Seven neutrons in the 0i13/2 shell with J = 0 and J = 12 pairing: bounds on the lowest I = 35/2 level

Seven neutrons occupy one j = 13/2 orbit, a finite basis of 14 states, as in the simplest model of ¹⁸⁹Pb on a ¹⁸²Pb core. In MeV,
H = −n₀ − 0.5 n₁₂,
where n_J counts the pairs of angular momentum J = 0, 2, …, 12. Bound E, the lowest of the four levels with total spin I = 35/2.

Bounds are rounded outwards (lower ones down, upper ones up), and the certificate's collected terms down. Gaps and percentages come from the printed numbers.

⟨H⟩ depends only on the mean n_J ≥ 0, so minimizing it under any conditions that every state obeys bounds E from below. There are 7·6/2 = 21 pairs, so E ≥ 21·(−1) = −21. Written as a sum over pairs, I² fixes X = 6 n₂ + 20 n₄ + 42 n₆ + 72 n₈ + 110 n₁₀ + 156 n₁₂ at I(I + 1) + 7·5·j(j + 1) = 1295/4 + 6825/4 = 2030. These sum rules give −14.50, at n₀ = 623/78 and n₁₂ ≈ 13.01.

The square of the rank-k multipole operator (k = 2, …, 13) can't be negative. Recoupled into pairs, it is G_k = 7 + 2 Σ R_k(J) n_J ≥ 0, with R_k(J) = −14{13/2 13/2 J; 13/2 13/2 k} (a 6j symbol). With v particles unpaired (the seniority), the quasi-spin Casimir gives n₀ = (7 − v)(9 − v)/28. The levels divide into 2 with v = 5 and 2 with v = 7, so n₀ ≤ 2/7.

Of these 13 inequalities the minimum violates seven. Each step imposes the violated one that raises the bound most. Only the closest runners-up are named, and bounds come from the unrounded minima.
1. Imposing n₀ ≤ 2/7 gives E ≥ −6.64, at n₀ = 2/7, n₂ ≈ 8.01 and n₁₂ ≈ 12.70. In its place, G₅ (which was −19) would give −7.85, G₃ (which was −18) would give −8.12 and G₁₃ (which was −9.0) would give −8.84.
2. G₃ = 7 − (48620 n₀ + 31603 n₂ + 2105 n₄ − 19994 n₆ − 16654 n₈ + 10725 n₁₀ + 17303 n₁₂)/24310 is −13.0 there. Imposing G₃ ≥ 0 gives E ≥ −6.01, at n₀ = 2/7, n₄ ≈ 6.52, n₆ ≈ 2.76 and n₁₂ ≈ 11.43. In its place, G₁₃ (which was −4.0) would give −6.38, G₅ (which was −7.1) would give −6.39 and G₁₀ (which was −0.19) would give −6.64.
3. G₄ = 7 + (7956 n₀ + 3519 n₂ − 2263 n₄ − 3006 n₆ + 1494 n₈ + 2349 n₁₀ − 3861 n₁₂)/3978 is −9.32 there. Imposing G₄ ≥ 0 gives E ≥ −5.38, at n₀ = 2/7, n₂ ≈ 3.43, n₆ ≈ 3.00, n₈ ≈ 4.10 and n₁₂ ≈ 10.18. In its place, G₆ (which was −1.1) would give −5.98.
4. G₅ = 7 − (184756 n₀ + 39083 n₂ − 81415 n₄ − 2886 n₆ + 64614 n₈ − 60159 n₁₀ + 73931 n₁₂)/92378 is −5.9 there. Imposing G₅ ≥ 0 gives E ≥ −4.94, at n₀ = 2/7, n₂ ≈ 1.35, n₄ ≈ 4.10, n₈ ≈ 4.38, n₁₀ ≈ 1.59 and n₁₂ ≈ 9.29.
5. G₆ = 7 + (41990 n₀ − 969 n₂ − 15865 n₄ + 13521 n₆ − 3489 n₈ − 2425 n₁₀ − 10153 n₁₂)/20995 is −0.99 there. Imposing G₆ ≥ 0 gives E ≥ −4.90, at n₀ = 2/7, n₂ ≈ 1.54, n₄ ≈ 3.51, n₆ ≈ 0.721, n₈ ≈ 3.88, n₁₀ ≈ 1.85 and n₁₂ ≈ 9.22.
Now all 13 hold. For a certificate, subtract the conditions with rounded multipliers, collect terms, and give all 21 pairs the lowest coefficient:
H ≥ H − 1.0153 (2/7 − n₀) − 0.10594 G₃ − 0.14958 G₄ − 0.10578 G₅ − 0.039263 G₆ + 0.0015183 (X − 2030)
≥ −6.1762 + 0.0610 n₀ + 0.0610 n₂ + 0.0610 n₄ + 0.0610 n₆ + 0.0610 n₈ + 0.0610 n₁₀ + 0.0610 n₁₂
≥ −6.1762 + 21·0.0610 ≥ −4.90.
Leaving out one group at a time, the linear program falls to −6.64 without the odd-rank G_k, to −6.01 without the even-rank G_k and to −5.93 without seniority.

Trial states in this sector bound E from above. One of greatest G₂, with n_J ≈ 0, 1.45, 1.36, 3.05, 3.46, 4.45, 7.23, gives E ≤ −3.61. The best I = 35/2 vector in 15 determinants (10 ms), with n_J ≈ 0.29, 0.40, 1.96, 2.79, 4.25, 4.35, 6.97, gives E ≤ −3.76. The best vector's excess of 1.14 MeV over −4.90 comes from the certificate's terms (multiplier times value in the unrounded state), led by 0.10594·4.07 for G₃ (38%), 0.14958·2.10 for G₄ (28%), 0.10578·2.36 for G₅ (22%) and 0.039263·3.29 for G₆ (11%). The other 1% is rounding.

For O of the form a†a†a† (T1) or a†a†a (T2), the three-body terms of O†O + OO† ≥ 0 cancel, which leaves 34 matrix conditions on the n_J, of size ≤ 7. Step 5 violates 16, above all T2 at rank 7/2. That one implies 9 n₀ + 14 n₂ + 29 n₄ + 26 n₆ + 11 n₈ + 121 n₁₀ − 87 n₁₂ ≥ 0, where step 5 has −391, and this cut alone gives −4.43. With all 34, a minimum (uncertified) has n_J ≈ 0.29, 1.32, 2.05, 2.50, 2.88, 4.28, 7.68.
conditions | E ≥ | gap | time
sum rules | −14.50 | 1678% | <1 ms
linear program | −4.90 | 178% | 1 ms
+ T1 | −4.50 | 116% | 10 ms
+ T2 | −4.13 | 58% | 40 ms
Gaps to the upper bound are shares of the 0.64 MeV of binding below −3.12, the mean energy of all states. So −4.13 ≤ E ≤ −3.76 MeV, with the lower bound from the T2 row, whose own certificate isn't printed.

Adding ⟨H⟩ ≤ −3.76 and extremizing each n_J encloses its mean in the true lowest state.
J | linear program | + T1, T2
0 | 0.00 to 0.29 | 0.00 to 0.29
2 | 0.00 to 3.18 | 0.28 to 2.03
4 | 0.00 to 5.24 | 0.69 to 3.15
6 | 0.00 to 6.31 | 1.66 to 4.34
8 | 0.00 to 7.24 | 2.43 to 5.12
10 | 1.65 to 6.83 | 3.89 to 5.56
12 | 6.94 to 9.22 | 6.94 to 7.68
An average state has n₁₂ = 75/13, so the lowest one has at least 1.2 times as many J = 12 pairs.